The ground-state spin of Cr₁₂ as a 12-site fragment of the face-centred cubic lattice

All 12 sites are Cr³⁺ (s = 3/2). H = Σ J Sᵢ·Sⱼ over 23 bonds (model values, cm⁻¹):
J = 20 on 1–6, 2–4, 7–12, 9–11
J = 12 on 2–3, 2–5, 3–5, 4–5, 4–9, 8–9, 8–10, 8–11, 10–11
J = 6 on 1–3, 1–5, 3–6, 4–8, 5–6, 5–9, 7–8, 7–10, 8–12, 10–12
Without diagonalizing, which total spin from 0 to 18 has the least energy E(S)? M is the total Sᶻ.

Bounds are rounded outwards (lower ones down, upper ones up). Differences and the percentage come from the printed bounds.

Lieb–Mattis fails on the loop 1–3–5–1, with its 3 antiferromagnetic bonds. A best collinear state turns 3, 4, 6, 7, 9, 10 down and frustrates 1–5, 2–5, 3–6, 4–9, 7–10, 8–11, 8–12, for an energy −558 + 2×135 = −288 and |M| = 0.

S(A) sums the spins on the sites A, and a ⊗ b → c gives the sizes of two spins and of their sum. In a coupled state Sᵢ acts as gᵢS(A) (projection theorem), with g = 1 at first. Joining A to B adds the energy K times the product S(A)·S(B), where K = Σ J gᵢgⱼ over the bonds between them:
  Align S(2,5) to 3: g = 1/2, inner bonds 12×2.25 = 27.
  Align S(3,4) to 3: g = 1/2.
  Align S(8,11) to 3: g = 1/2, inner bonds 12×2.25 = 27.
  Align S(9,10) to 3: g = 1/2.
  S₁ with S₆, 3/2 ⊗ 3/2 → 0: product (0 − 3.75 − 3.75)/2 = −3.75, K = 20, energy −75.
  S₇ with S₁₂, 3/2 ⊗ 3/2 → 0: product (0 − 3.75 − 3.75)/2 = −3.75, K = 20, energy −75.
  S(8,11) with S(9,10), 3 ⊗ 3 → 0: product (0 − 12 − 12)/2 = −12, K = 3×12×(1/2)×(1/2) + 20×(1/2)×(1/2) = 14, energy −168.
  S(2,5) with S(3,4), 3 ⊗ 3 → 0: product (0 − 12 − 12)/2 = −12, K = 3×12×(1/2)×(1/2) + 20×(1/2)×(1/2) = 14, energy −168.
So min E ≤ 2×27 − 2×75 − 2×168 = −432, with S = 0. A matrix-product state certifies E(0) ≤ −439.98. Any sector with a lower bound above that is out.

Split H − 31M into solvable pieces, whose minima add up to a lower bound. M′ is a piece's own M:
  14 S₁·S₆ − 18M′ is least at 3/2 ⊗ 3/2 → 1: 14×(−2.75) − 18×1 = −56.5; likewise S₇·S₁₂
  5 S₂·S₃ − 9M′ is least at 3/2 ⊗ 3/2 → 1: 5×(−2.75) − 9×1 = −22.75; likewise S₁₀·S₁₁
  13 S₂·S₄ − 13M′ is least at 3/2 ⊗ 3/2 → 0: 13×(−3.75) − 13×0 = −48.75; likewise S₉·S₁₁
  S₂·S(3,4) is least at 3/2 ⊗ 3 → 3/2: −6; likewise S₁₁·S(9,10)
  3 S(2,3,5)² − 9M′ is least at spin 1/2: 3×0.75 − 9×(1/2) = −2.25; likewise S(8,10,11)²
  3 S(2,4,5)² is least at spin 1/2: 3×0.75 = 2.25; likewise S(8,9,11)²
  3 S(4,5,9)² − 9M′ is least at spin 1/2: 3×0.75 − 9×(1/2) = −2.25; likewise S(4,8,9)²
  3 S(1,3,5,6)² − 13M′ is least at spin 2: 3×6 − 13×2 = −8; likewise S(7,8,10,12)²
Bonds in several pieces get their full J: 14 + 6 = 20 on 1–6; 6 + 5 + 1 = 12 on 2–3; 13 + 6 + 1 = 20 on 2–4; 2×6 = 12 on 2–5, 3–5, 4–5, 4–9 (and bonds equivalent by symmetry). The pieces' fields total 18 + 13 = 31 on 1, 6, 7, 12; 13 + 2×9 = 31 on 2, 3, 4, 5, 8, 9, 10, 11. Subtract the squares' s(s+1) terms, 292.5. The sum is −2×56.5 − 2×22.75 − 2×48.75 − 2×6 − 2×2.25 + 2×2.25 − 2×2.25 − 2×8 − 292.5 = −581, so at M = S, E(S) ≥ −581 + 31S. That reaches −439.98 at S ≈ 4.55, and excludes S ≥ 5.

A moment bound minimizes ⟨H⟩ requiring only ⟨O†O⟩ ≥ 0 for spin polynomials O of a given degree (at degree 3, scalars and vectors on connected sites), and that S² acts as S(S+1) in the moments used. Optimality adds two facts about a sector's lowest state: ⟨[H, Sᵢ·Sⱼ×Sₖ]⟩ = 0, and ⟨[O, [H, O]]⟩ ≥ 0 for O = Σ c Sᵢ·Sⱼ. Certified bounds on E(S) (costs are for S = 0), with a dash where one wasn't run:
S | multiplets | degree 1 (26 moments, <0.1 s) ≥ | degree 2 (654, 0.7 s) ≥ | + optimality (654, 1 s) ≥ | + degree 3 (3575, 16 s) ≥ | trial ≤
0 | 52,844 | −507.37 | −442.64 | −442.18 | −440.19 | −439.98
1 | 149,226 | −503.62 | −435.69 | −435.13 | −433.03 | −432.16
2 | 220,286 | −494.02 | −422.36 | – | – | –
3 | 256,816 | −479.05 | −403.11 | – | – | –
4 | 258,192 | −458.76 | −378.36 | – | – | –
The spins not listed are already excluded.

Degree 1 removes none; degree 2 removes S = 1 to 4. E(0) is enclosed to 0.21 cm⁻¹ (0.048% of 439.98). So the ground state has S = 0, as the collinear state suggests. The lowest level of another spin lies between −433.03 + 439.98 = 6.95 and −432.16 + 440.19 = 8.03 cm⁻¹ higher.

Uncertified, symmetrized ⟨Sᵢ·Sⱼ⟩ at S = 0 in the last relaxation (trial state in brackets), for one bond of each symmetry class: 0.00 (0.00) on 1–3, 0.00 (0.00) on 1–5, −3.75 (−3.75) on 1–6, −2.46 (−2.48) on 2–3, −3.21 (−3.22) on 2–4, 1.64 (1.71) on 2–5, −3.10 (−3.11) on 3–5, −2.14 (−2.20) on 4–5, −0.87 (−0.87) on 4–8, −0.49 (−0.42) on 4–9.